Temple's bound for HeH₇⁸⁺ as a piece of the face-centred cubic lattice

Nuclei 1–8, of charges 1, 1, 1, 2, 1, 1, 1, 1, are fixed at (0,0,2), (0,1,1), (0,2,2), (1,1,0), (1,1,2), (2,0,2), (2,1,1) and (2,2,2), in units of 1.5/√2. An electron in ℝ³, at distances r₁, …, r₈ from them, has H = −½Δ − 1/r₁ − 1/r₂ − 1/r₃ − 2/r₄ − 1/r₅ − 1/r₆ − 1/r₇ − 1/r₈ in atomic units. We enclose its ground energy E from a trial function's mean ⟨H⟩ and variance σ².

Bounds are rounded outwards (lower ones down, upper ones up), and gaps come from the printed numbers. Each basis's ⟨H⟩ and Eckart's numerator are rounded up, and ρ and Eckart's denominator down.

The point group C₂v makes the sites within {1,3,6,8} and {2,7} equivalent. The distances, which the sums use unrounded, are
site | to 1 | to 2 | to 3 | to 4 | to 5 | to 6 | to 7 | to 8 | others' charge/distance, summed | ⟨H⟩ in its 1s orbital
1 | 0 | 1.5 | 2.12 | 2.60 | 1.5 | 2.12 | 2.60 | 3 | 3.76 | −4.03
2 | 1.5 | 0 | 1.5 | 1.5 | 1.5 | 2.60 | 2.12 | 2.60 | 4.57 | −4.62
4 | 2.60 | 1.5 | 2.60 | 0 | 2.12 | 2.60 | 1.5 | 2.60 | 3.34 | −5.33
5 | 1.5 | 1.5 | 1.5 | 2.12 | 0 | 1.5 | 1.5 | 1.5 | 4.94 | −4.90

The ground state has no node, so the group leaves it unchanged, and all trial functions below are invariant too. If ρ is at most the next level of that symmetry, then ⟨(H−E)(H−ρ)⟩ ≥ 0, so E ≥ ⟨H⟩ − σ²/(ρ − ⟨H⟩) once ⟨H⟩ < ρ. Birman–Schwinger with N Sturmian shells on each of the 8 sites and a bounded tail certifies these floors under the first three such levels:
N | lowest | second | third | time
2 | −9.40 | −7.06 | −6.71 | 20 ms
4 | −6.22 | −5.45 | −4.23 | 30 ms
6 | −5.84 | −5.18 | −3.90 | 80 ms
8 | −5.79 | −5.11 | −3.83 | 0.3 s
12 | −5.764 | −5.068 | −3.791 | 8.2 s
So take ρ = −5.07.

As a first trial function u, add up
−e^(−0.3rᵢ²) + e^(−2.5rᵢ²) for i = 1,3,6,8;
2e^(−0.3rᵢ²) + 3e^(−2.5rᵢ²) for i = 2,7;
10e^(−2.5r₄²);
4e^(−0.3r₅²) + 4e^(−2.5r₅²).
With T = −½Δ and V = T − H, normalized u has ⟨T⟩ = 0.936, ⟨V⟩ = 6.435, ‖Tu‖² = 3.54, 2⟨Tu,Vu⟩ = 17.30 and ⟨V²⟩ = 46.57. So ⟨H⟩ is in [−5.500, −5.499] and σ² = ‖Hu‖² − ⟨H⟩² ≈ 3.54 − 17.30 + 46.57 − 30.24, from unrounded integrals, is at most 2.57, which gives E ≥ −5.500 − 2.57/0.429 ≥ −11.5.

Now give each site Gaussians with exponents 0.06×2.5ʲ, j = 0–31 for s, 1–10 for p, 1–6 for d and 2–4 for f, and keep their combinations of that symmetry; the interval integrals take 42 s. Temple uses the Ritz vector, and Lehmann's bound is Temple's maximized over the basis, which grows in j or in angular momentum, whichever gives the smaller σ². The split is the percentage of σ² within 0.08 of a site, from 0.08 to 0.8, and beyond 0.8 (uncertified).
basis | size | ⟨H⟩ | σ² ≤ | split | Temple | Lehmann | its gap/(−E)
s, j≤3 | 16 | −5.546 | 1.85 | 34/51/15 | −9.44 | −8.43 | 50%
sp, j≤3 | 37 | −5.645 | 1.56 | 41/52/7 | −8.36 | −7.43 | 31%
sp, j≤6 | 70 | −5.749 | 1.48 | 88/12/<1 | −7.93 | −6.45 | 12%
sp, j≤10 | 114 | −5.753 | 0.323 | 95/3/2 | −6.23 | −5.91 | 2.7%
sp, j≤15 | 134 | −5.7533 | 0.0471 | 72/17/11 | −5.823 | −5.786 | 0.57%
sp, j≤20 | 154 | −5.7533 | 0.0177 | 25/46/29 | −5.780 | −5.770 | 0.29%
spd, j≤20 | 226 | −5.75435 | 0.00421 | 79/11/10 | −5.7606 | −5.7592 | 0.084%
spd, j≤25 | 246 | −5.75435 | 0.00126 | 30/37/33 | −5.7562 | −5.7559 | 0.027%
spdf, j≤25 | 291 | −5.754397 | 0.000428 | 81/10/9 | −5.75503 | −5.75497 | 0.010%
spdf, j≤31 | 315 | −5.754397 | 0.000112 | 27/38/35 | −5.75457 | −5.75453 | 0.0023%
In the last row Temple's bound is 0.000112/0.684 ≈ 0.00016 under ⟨H⟩, and beats the Sturmian floor −5.764.

Raising the top exponent from 572 to 55879 divides σ² by 6.9 and lifts Temple's bound by 0.41, while the unrounded ⟨H⟩ moves by 2×10⁻⁵. A missing cusp costs variance in proportion to (charge × ψ)² at the site. The best ψ has |ψ| = 0.11 at {1,3,6,8}, |ψ| = 0.34 at {2,7}, |ψ| = 0.99 at {4} and |ψ| = 0.40 at {5}, which, counting every site, predicts shares of 1%, 5%, 90% and 4%; within 0.08 of the sites, the row sp, j≤10 has 1%, 6%, 89% and 4%. In the row sp, j≤6, Lehmann's vector cuts Temple's error, measured from −5.754397, 3.1-fold although only 74% of it is the wanted state; 26% is the last row's second Ritz state, at −5.05.

Leaving out some of the 315 functions moves the two unrounded bounds as follows:
left out | ⟨H⟩ rises by | Lehmann falls by
j>10 | 2.1×10⁻⁵ | 0.14
exponents up to 0.15 | 1.7×10⁻⁷ | 2.7×10⁻⁶
p | 0.0027 | 0.049
d | 0.00043 | 0.0067
f | 4.6×10⁻⁵ | 0.00086
those on {1,3,6,8} | 0.0024 | 0.0072
those on {2,7} | 0.0075 | 0.18
those on {4} | 0.075 | 0.028
those on {5} | 0.0043 | 0.0098

The second level's floor from N = 2, −7.06, is under E itself and can't serve as ρ. With ρ = −5.45 from N = 4, Temple's last gap would be 0.00037 in place of 0.00016. Lehmann's method with two levels under ρ = −3.8 gives E ≥ −5.75445. Its floor for the second level of this symmetry, with the second Ritz value, puts that level in [−5.051115, −5.051050], which is [0.70328, 0.70340] above E. By Eckart's inequality, at most (⟨H⟩ − E)/(ρ − E) ≤ 5.3×10⁻⁵/0.684 ≤ 7.8×10⁻⁵ of the last Ritz vector's squared norm lies outside the true state. Altogether −5.75445 ≤ E ≤ −5.754397.